A ground-state bootstrap for a spin-½ chain with XZX, ZIZ and ZZ terms

Each site n ∈ ℤ has a spin ½, with Pauli matrices Xₙ, Yₙ, Zₙ, and

H = Σₙ [XₙZₙ₊₁Xₙ₊₂ + ZₙZₙ₊₂ + 0.75 ZₙZₙ₊₁].

Without a trial state, bound ⟨ZₙZₙ₊₂⟩ and the energy per site, e, in every translation-invariant ground state.

Bounds are rounded outwards (lower ones down, upper ones up). Widths and percentages come from the printed bounds.

A ground state is stationary and no local operator A can lower its energy, so ⟨[H, A]⟩ = 0 and ⟨A†[H, A]⟩ ≥ 0. Here

[H, Xₙ] = 2i(0.75Zₙ₋₁Yₙ + 0.75YₙZₙ₊₁ + Zₙ₋₂Yₙ + YₙZₙ₊₂ + Xₙ₋₁YₙXₙ₊₁),
[H, Yₙ] = 2i(−0.75Zₙ₋₁Xₙ − 0.75XₙZₙ₊₁ − Zₙ₋₂Xₙ − XₙZₙ₊₂ + Xₙ₋₂Zₙ₋₁Zₙ − Xₙ₋₁XₙXₙ₊₁ + ZₙZₙ₊₁Xₙ₊₂),
[H, Zₙ] = 2i(−Xₙ₋₂Zₙ₋₁Yₙ − YₙZₙ₊₁Xₙ₊₂).

A semidefinite program over locally translation-invariant density matrices on four spins gives only ⟨ZₙZₙ₊₂⟩ ≤ 1. Each line adds one equation, or the real part of one inequality, rescaled and with its strings translated to the origin. It was picked for its gain and brevity, from up to 12 violated ones tried at that step. Its value at the previous optimum and the program's new bound follow.
- A = X₁X₂: ⟨3Z₁Z₂ + 8Z₁Z₃ + 4X₁Z₂X₃⟩ ≤ 0 (was 8.00), and now ⟨ZₙZₙ₊₂⟩ ≤ 0.601.
- A = X₁X₂ + 3Y₁Y₂: ⟨3Z₁Z₂ + 31Z₁Z₃ − 12Z₁Z₄ + 20X₁Z₂X₃⟩ ≤ 0 (was 6.12), and now ⟨ZₙZₙ₊₂⟩ ≤ 0.575.
- A = Y₁ + 3iX₁Z₂: ⟨42Z₁Z₂ + 49Z₁Z₃ + 12Z₁Z₄ + 24X₁Z₂X₃⟩ ≤ −9 (was −8.05), and now ⟨ZₙZₙ₊₂⟩ ≤ 0.568.
- A = X₁X₂ + Y₁Y₂: ⟨Z₁Z₂ − 5Z₁Z₃ + 4Z₁Z₄ − 4X₁Z₂X₃⟩ ≥ 0 (was −0.04), and now ⟨ZₙZₙ₊₂⟩ ≤ 0.565.

Starting afresh from e ≤ 2.251:
- A = X₁ − 3iY₁Z₂: ⟨42Z₁Z₂ + 49Z₁Z₃ + 12Z₁Z₄ + 56X₁Z₂X₃⟩ ≤ −9 (was 126.20), and now e ≤ 0.178.
- A = X₁X₂ + Y₁Y₂: ⟨Z₁Z₂ − 5Z₁Z₃ + 4Z₁Z₄ − 4X₁Z₂X₃⟩ ≥ 0 (was −9.69), and now e ≤ −0.053.
- A = X₁ − 2iY₁Z₂: ⟨23Z₁Z₂ + 26Z₁Z₃ + 8Z₁Z₄ + 26X₁Z₂X₃⟩ ≤ −6 (was −3.51), and now e ≤ −0.111.
No short condition was found that clearly improves ⟨ZₙZₙ₊₂⟩ ≥ −1.

The state may be averaged over complex conjugation and over the Pauli strings that commute with H, which settles many equations. With the remaining ones that fit the window (for single strings A within it), and the inequalities of all A on k adjacent spins, the bounds are as follows. Widths are those of e, relative to the estimate |e| ≈ 1.29211 from the trial state below.

spins | k | equations | ⟨ZₙZₙ₊₂⟩ | e | width / |e| | time
3 | 1 | 0 | −1 to 0.877 | −2.001 to 0.001 | 155% | 0.04 s
4 | 2 | 0 | −1 to 0.565 | −2.001 to −0.128 | 145% | 0.06 s
5 | 3 | 2 | −0.959 to 0.144 | −1.434 to −0.504 | 72% | 0.2 s
6 | 4 | 6 | −0.957 to 0.015 | −1.428 to −0.757 | 52% | 1 s
7 | 4 | 48 | −0.884 to −0.005 | −1.422 to −0.764 | 51% | 11 s

A matrix-product state of bond dimension 32 has ⟨ZₙZₙ₊₂⟩ = −0.5534 and proves e ≤ −1.29211. On seven spins:

conditions | ⟨ZₙZₙ₊₂⟩
equations only | −1 to 1
equations, k = 1 | −1 to 0.611
equations, k = 2 | −1 to 0.358
equations, k = 3 | −0.886 to 0.095
equations, k = 4 | −0.884 to −0.005
e ≤ −1.29211 only | −0.934 to −0.306
equations, k = 4, e ≤ −1.29211 | −0.807 to −0.413

The interval from commutators, of width 0.879, is 1.4 times wider than the one from the trial energy, of width 0.628. On seven spins positivity alone gives e ≥ −1.422, and commutators add nothing to these digits. Without a trial state, the best bounds are −0.884 ≤ ⟨ZₙZₙ₊₂⟩ ≤ −0.005 and −1.422 ≤ e ≤ −0.764. They come from the first table's row for seven spins. The programs' certificates are not printed.